Casimir bounds for Ni₈Cu₄ as a 12-site fragment of the body-centred cubic lattice

Sites 1, 5, 8, 12 are Cu²⁺ (s = 1/2); sites 2, 3, 4, 6, 7, 9, 10, 11 are Ni²⁺ (s = 1). H = Σ J Sᵢ·Sⱼ over 22 bonds (model values, cm⁻¹):
J = 60 on 1–2, 1–3, 1–4, 2–5, 3–5, 4–8, 5–9, 8–10, 8–11, 9–12, 10–12, 11–12
J = −4 on 2–6, 2–7, 3–7, 4–6, 4–7, 6–9, 6–10, 6–11, 7–9, 7–11
Bound E₀, the lowest of its 104,976 energies, by splitting H into solvable pieces.

Bounds, including those in the coupled state's steps, are rounded outwards (lower ones down, upper ones up). Gaps, the slack and its shares come from the printed numbers.

If H is a sum of pieces, E₀ is at least the sum of their lowest eigenvalues. S(A) sums the spins on the sites A, so S(A)² = Σ s(s+1) + 2Σ Sᵢ·Sⱼ. Two such spins of sizes a and b, coupled to c (written a ⊗ b → c), have S(A)·S(B) = [c(c+1) − a(a+1) − b(b+1)]/2. Images are under the 4 symmetries generated by (1 5)(4 9)(8 12) and (1 8)(2 11)(3 10)(5 12)(6 7).

Minimizing each bond, E₀ ≥ −12×60×(1/2)×(1 + 1) − 10×4×1×1 = −760. That would need S₁·S(2,3,4) = −3×1 = −3, below its minimum −2.

A star is a site with some of its neighbours. A linear program shares the couplings among stars:
  60 S₁·S(2,3,4) ≥ −60×(1/2)×(3 + 1) = −120; likewise S₅·S(2,3,9), S₈·S(4,10,11) and S₁₂·S(9,10,11)
  −4 S₂·S₆ ≥ −4×1×1 = −4; likewise S₇·S₁₁
  −4 S₂·S₇ ≥ −4×1×1 = −4; likewise S₆·S₁₁
  −4 S₃·S₇ ≥ −4×1×1 = −4; likewise S₆·S₁₀
  −4 S₄·S₆ ≥ −4×1×1 = −4; likewise S₄·S₇, S₆·S₉ and S₇·S₉
So E₀ ≥ −4×120 − 2×4 − 2×4 − 2×4 − 4×4 = −520. Bicliques such as S(6,7)·S(2,4,9,11) gain nothing.

Any state's mean energy bounds E₀ from above. A collinear state with 2, 3, 4, 6, 7, 9, 10, 11 down satisfies every bond and gives −12×30 − 10×4 = −400. In a coupled state Sᵢ acts as gᵢS(A) (projection theorem), with g = 1 at first. Joining A to B adds the energy K times the product S(A)·S(B), where K = Σ J gᵢgⱼ over the bonds between them:
  Align S(2,3) to 2: g = 1/2.
  Align S(4,10,11) to 3: g = 1/3.
  Align S(6,7) to 2: g = 1/2.
  S₁ with S(2,3), 1/2 ⊗ 2 → 3/2: product (3.75 − 0.75 − 6)/2 = −1.5, K = 2×60×(1/2) = 60, energy −90; g scales by (0.75 − 1.5)/3.75 = −1/5 and 6/5.
  S(1,2,3) with S₉, 3/2 ⊗ 1 → 5/2: product (8.75 − 3.75 − 2)/2 = 1.5, K = 0, energy 0; g scales by (3.75 + 1.5)/8.75 = 3/5 and 2/5.
  S(1,2,3,9) with S₅, 5/2 ⊗ 1/2 → 2: product (6 − 8.75 − 0.75)/2 = −1.75, K = 2×60×(9/25) + 60×(2/5) = 67.2, energy −117.6; g scales by (8.75 − 1.75)/6 = 7/6 and −1/6.
  S(4,10,11) with S₈, 3 ⊗ 1/2 → 5/2: product (8.75 − 12 − 0.75)/2 = −2, K = 3×60×(1/3) = 60, energy −120; g scales by (12 − 2)/8.75 = 8/7 and −1/7.
  S(1,2,3,5,9) with S(4,8,10,11), 2 ⊗ 5/2 → 9/2: product (24.75 − 6 − 8.75)/2 = 5, K = 60×(−7/50)×(8/21) = −3.2, energy −16; g scales by (6 + 5)/24.75 = 4/9 and 5/9.
  S(1…5,8,9,10,11) with S₁₂, 9/2 ⊗ 1/2 → 4: product (20 − 24.75 − 0.75)/2 = −2.75, K = 60×(28/135) + 2×60×(40/189) = 2384/63, energy −6556/63; g scales by (24.75 − 2.75)/20 = 11/10 and −1/10.
  S(1…5,8…12) with S(6,7), 4 ⊗ 2 → 6: product (42 − 20 − 6)/2 = 8, K = −3×4×(77/375)×(1/2) − 5×4×(44/189)×(1/2) − 2×4×(154/675)×(1/2) < −4.4726, energy < −35.780.
So E₀ ≤ −90 − 117.6 − 120 − 16 − 6556/63 − 35.780 < −483.44, with S = 6.

method | certified E₀ | relative gap to −509.66
22 bonds | ≥ −760.00 | 49%
+ 120 stars | ≥ −520.00 | 2.0%
+ 39 bicliques | ≥ −520.00 | 2.0%
+ mixtures of S(A)², S(B)², S(A)·S(B) on pairs, ≤ 6 connected sites, stars or bicliques (0.2 s) | ≥ −520.00 | 2.0%
SDP, ⟨O†O⟩ ≥ 0 for O linear in the spins (24 moments, <0.1 s) | ≥ −961.82 | 89%
SDP, O quadratic (585 moments, 0.5 s) | ≥ −510.95 | 0.25%
collinear | ≤ −400.00 | 22%
coupled | ≤ −483.44 | 5.1%
matrix-product state (25 multiplets kept, S = 6, 0.7 s) | ≤ −509.66 | 0

Uncertified ⟨Sᵢ·Sⱼ⟩, averaged over images, in the matrix-product state (coupled state in brackets): −0.665 (−0.657) on 1–2, −0.670 (−0.657) on 1–3, −0.636 (−0.551) on 1–4, 0.914 (0.876) on 2–6, 0.917 (0.876) on 2–7, 0.914 (0.876) on 3–7, 0.928 (0.922) on 4–6. The last split's slack, −509.66 + 520 = 10.34, divides among its pieces by how far their means in that state (from unrounded correlations) exceed their minima:
piece | mean | minimum | share with images
60 S₁·S(2,3,4) | −118.21 | −120 | 69%
−4 S₄·S₆ | −3.71 | −4 | 11%
−4 S₃·S₇ | −3.65 | −4 | 7%
−4 S₂·S₆ | −3.66 | −4 | 7%
−4 S₂·S₇ | −3.67 | −4 | 6%